Order of two Bloch levels at Γ in a rectangular lattice with plane group pg

A particle in the infinite continuum has H = −∇² + V, with

V = −0.6 C₁ + C₂ − 0.5 C₃
C₁ = sin x sin y
C₂ = sin x cos y
C₃ = sin 2x sin y

The coordinates are the phases bᵢ·r of the cell's reciprocal basis, so ∇² = ∂x² + 2∂y², with energies in units of ħ²b₁²/2m. Reciprocal vectors G = (h, j) have integer entries, and |G|² = h² + 2j².

At Bloch vector k = (0, 0), sector A is even under (x, y) → (−x, y + π). Sector B is odd under (−x, y + π). Bound their lowest levels, E_A and E_B, and Δ = E_B − E_A.

Bounds are rounded outwards (lower ones down, upper ones up). Percentages and bounds on Δ come from the printed numbers.

Term by term V ≥ −(0.6×1 + 1×1 + 0.5×1) = −2.1, and subdividing the cell proves V ≥ v = −1.3.

Sector A has symmetrized waves of kinetic energy 0, 1, 3, …, of which eleven are needed.

function | kinetic energy t | mean square
f₁ = 1 | 0 | 1
f₂ = sin x sin y | 3 | 1/4
f₃ = sin x cos y | 3 | 1/4
f₄ = cos 2x | 4 | 1/2
f₅ = sin 2x sin y | 6 | 1/4
f₆ = cos 2y | 8 | 1/2
f₇ = sin 2y | 8 | 1/2
f₈ = cos x sin 2y | 9 | 1/4
f₉ = cos 2x cos 2y | 12 | 1/4
f₁₀ = cos 2x sin 2y | 12 | 1/4
f₁₁ = cos 3x sin 2y | 17 | 1/4

C₁f₁ = f₂
C₂f₁ = f₃
C₃f₁ = f₅
Vf₁ = −0.6 f₂ + f₃ − 0.5 f₅
C₁f₃ = (1/4) f₇ − (1/4) f₁₀
C₂f₃ = (1/4) f₁ − (1/4) f₄ + (1/4) f₆ − (1/4) f₉
C₃f₃ = (1/4) f₈ − (1/4) f₁₁
Vf₃ = 0.25 f₁ − 0.25 f₄ + 0.25 f₆ − 0.15 f₇ − 0.125 f₈ − 0.25 f₉ + 0.15 f₁₀ + 0.125 f₁₁

So f₁ has energy θ = 0, and squared couplings (after normalization) w₂ = 0.6²/4 = 0.09, w₃ = 1²/4 = 0.25 and w₅ = 0.5²/4 = 0.0625. Orthogonal to f₁ and f₃, H ≥ t + v ≥ 1 − 1.3 = −0.3. So E = −0.301 is a lower bound if the Schur complement of H − E on f₁ and f₃ is nonnegative. Each other function lowers that by at most the product of its couplings over t + v − E, which leaves [[a, b], [b, c]], with
a = 0.301 − 0.09/2.001 − 0.0625/5.001 ≥ 0.2435
c = 0.82525 − 0.03125/3.001 − 0.0425/7.001 − (1/256)/8.001 − 0.02125/11.001 − (1/256)/16.001 ≥ 0.8061
b = 0.25
As a > 0 and ac ≥ b², E_A ≥ −0.301. From above, f₁ + u f₃ has energy (0.5 u + 0.75 u²)/(1 + 0.25 u²), and u = −0.32 gives E_A ≤ −0.081.

Sector B starts at t = 1, 2, 2, …, of which ten are needed.

function | t | mean square
g₁ = sin x | 1 | 1/2
g₂ = cos y | 2 | 1/2
g₃ = sin y | 2 | 1/2
g₄ = cos x sin y | 3 | 1/4
g₅ = cos 2x cos y | 6 | 1/4
g₆ = cos 2x sin y | 6 | 1/4
g₇ = sin x sin 2y | 9 | 1/4
g₈ = sin x cos 2y | 9 | 1/4
g₉ = cos 3x sin y | 11 | 1/4
g₁₀ = sin 2x sin 2y | 12 | 1/4

C₁g₁ = (1/2) g₃ − (1/2) g₆
C₂g₁ = (1/2) g₂ − (1/2) g₅
C₃g₁ = (1/2) g₄ − (1/2) g₉
Vg₁ = 0.5 g₂ − 0.3 g₃ − 0.25 g₄ − 0.5 g₅ + 0.3 g₆ + 0.25 g₉
C₁g₂ = (1/2) g₇
C₂g₂ = (1/2) g₁ + (1/2) g₈
C₃g₂ = (1/2) g₁₀
Vg₂ = 0.5 g₁ − 0.3 g₇ + 0.5 g₈ − 0.25 g₁₀

Here θ = 1, and w₂ = 0.5² = 0.25, w₃ = 0.3² = 0.09, w₄ = 0.25²/2 = 0.03125, w₅ = 0.5²/2 = 0.125, w₆ = 0.3²/2 = 0.045 and w₉ = 0.25²/2 = 0.03125. Keeping g₁ and g₂, with E = 0.432 below 2 − 1.3:
a = 0.568 − 0.09/0.268 − 0.03125/1.268 − 0.17/4.268 − 0.03125/9.268 ≥ 0.1643
c = 1.568 − 0.17/7.268 − 0.03125/10.268 ≥ 1.5415
b = 0.5
As a > 0 and ac ≥ b², E_B ≥ 0.432. From above, g₁ + u g₂ has energy (1 + u + 2 u²)/(1 + u²), and u = −0.41 gives E_B ≤ 0.793.

So far 0.513 ≤ Δ ≤ 1.094, which already puts A lower. Now let P project on a sector's n functions of least kinetic energy, listed above or not. Ritz's upper bound ignores the rest. Schur's lower bound keeps the couplings to them, but lowers V to −1.3 among them. Aronszajn's lowers W = V + 1.3 ≥ 0 to WP(PWP)⁻¹PW, and also bounds the second level, which Temple's inequality needs.

sector | n | Ritz (upper) | Schur | Aronszajn | Temple | (upper − best lower)/splitting | time
A | 1 | 0.00 | −0.31 | −0.31 | no bound | 38% | 3 ms
A | 4 | −0.109 | −0.126 | −0.126 | −0.184 | 2.1% | 3 ms
A | 9 | −0.12189 | −0.12252 | −0.12250 | −0.12783 | 0.076% | 4 ms
A | 21 | −0.1224438 | −0.1224472 | −0.1224471 | −0.1225074 | 0.00041% | 4 ms
B | 1 | 1.00 | 0.22 | 0.38 | no bound | 77% | 3 ms
B | 3 | 0.732 | 0.663 | 0.668 | 0.494 | 7.9% | 3 ms
B | 8 | 0.6927 | 0.6837 | 0.6841 | 0.6358 | 1.1% | 3 ms
B | 18 | 0.684960 | 0.684939 | 0.684939 | 0.684645 | 0.0026% | 4 ms
B | 42 | 0.68494082 | 0.68494080 | 0.68494080 | 0.68494063 | 2.5×10⁻⁶% | 6 ms

Hence 0.80738460 ≤ Δ ≤ 0.80738792, and A is lower. Among all the levels at this k (uncertified), E_A is band 1 and E_B is band 2.

First-order perturbation theory gives Δ = 1. Second order gives 0 − 0.34/3 − 0.0625/6 ≈ −0.12375 for A, which is provably too low, by about 0.16% of |Δ|. For B it gives 1 − 0.34/1 − 0.03125/2 − 0.17/5 − 0.03125/10 ≈ 0.60725, which is provably too low, by about 9.6% of |Δ|.

Against E_B ≈ 0.68494, at n = 8 the Ritz value, 0.69266, is 0.00772 too high and the Schur bound, 0.68373, is 0.00121 too low. The omitted part of the state has mean kinetic energy 9.9 and mean potential −0.1 (uncertified), where the bound assumes −1.3. Giving every omitted function the least of their kinetic energies, 9, makes the Schur bound 0.68243, which multiplies its error by 2.1. Using the floor −2.1 instead makes the Schur bound 0.68270, which multiplies its error by 1.9.